The transverse-field Ising model on a 6-site fragment of the face-centred cubic lattice, at Γ = 0.5

With Pauli matrices on 6 sites, H = C − Γ Σ Xᵢ and C = Σ J ZᵢZⱼ over 9 bonds:
J = 1 on 1–2, 1–3, 1–4, 2–4, 2–6, 3–4, 3–6, 4–5, 4–6
Bound the lowest energy E₀.

Bounds are rounded outwards (lower ones down, upper ones up), and the values g(b) are rounded down before they are summed. Errors come from the printed bounds.

C is least, −5, in 4 configurations, such as {2,3,4} down, which frustrates 2–4, 3–4. So −5 − 6×0.5 = −8 ≤ E₀ ≤ −5. Give each site half of its bonds' energy, of size at most ½Σ|J|. Xᵢ anticommutes with that, so E₀ ≥ −√(0.5² + 0.5²) − 4×√(0.5² + 1.5²) − √(0.5² + 2.5²) ≥ −9.582. That ignores frustration. Sharing out only 0.2C, and bounding the rest by C's minimum, E₀ ≥ −0.8×5 − √(0.5² + 0.1²) − 4×√(0.5² + 0.3²) − √(0.5² + 0.5²) ≥ −7.550.

No off-diagonal element is positive, so E₀ ≥ min Hψ/ψ over configurations, for any ψ > 0 (Barta). Take ψ = r^(C/2) with r = 0.62. If flipping site i raises C by 2bᵢ, then Hψ/ψ = Σ g(bᵢ) with g(b) = −b/2 − 0.5×0.62ᵇ, which is at least −2.546 at b = 5, −1.62 at 3, −0.81 at 1, −0.307 at −1, −0.598 at −3, −2.958 at −5. The worst configuration at each value of C:
C | configurations | down spins of the worst | Hψ/ψ
−5 | 4 | {2,3,4} | 2g(3) + 4g(1) ≥ −6.48
−3 | 12 | {2,3} | 2g(3) + 2g(1) + 2g(−1) ≥ −5.474
−1 | 18 | {4} | g(5) + g(1) + 4g(−1) ≥ −4.584
1 | 18 | {1,2,3,4} | g(3) + g(1) + 3g(−1) + g(−3) ≥ −3.949
3 | 8 | {1} | g(3) + 3g(−1) + 2g(−3) ≥ −3.737
7 | 2 | {5} | g(1) + 5g(−3) ≥ −3.8
9 | 2 | {} | g(−1) + 4g(−3) + g(−5) ≥ −5.657
So Barta's bound is E₀ ≥ −6.48.

The eigenvector certifies −5.76481 ≤ E₀ ≤ −5.76480. It has mean X ≈ 0.48, and weight ≈ 0.73 on the 4 minima of C. Optimized Barta and Rayleigh bounds, with sizes counted after symmetry, and errors from that upper end relative to the 0.7648 that it gains below −5:
  log ψ ∝ C (1 parameter): −6.451 (90%) and −5.671 (12%)
  a weight per bond (3 parameters): −6.048 (37%) and −5.722 (5.6%)
  + ZᵢZⱼ at distance 2 (5 parameters): −5.798 (4.3%) and −5.7586 (0.81%)
  + any function of each bᵢ (9 parameters): −5.7697 (0.64%) and −5.7626 (0.29%)
Minimizing ⟨H⟩ subject only to ⟨O†O⟩ ≥ 0 needs no enumeration. It gives −6.161 (52%; 18 moments) with O spanned by 1 and single Paulis, −5.983 (29%; 28 moments) with bond ZZ too and −5.76486 (<0.01%; 84 moments) with all bond strings.

The two simple lower bounds at other fields, each retuned, with wC shared out among the sites and the rest bounded by C's minimum:
Γ | w | anticommutation ≥ | r | Barta ≥ | E₀ ≤
0.25 | 0.1 | −6.28 | 0.52 | −5.60 | −5.20
1 | 0.4 | −10.10 | 0.717 | −8.61 | −7.68
3 | 1 | −20.37 | 0.8646 | −19.26 | −18.64
10 | 1 | −60.77 | 0.953 | −60.44 | −60.21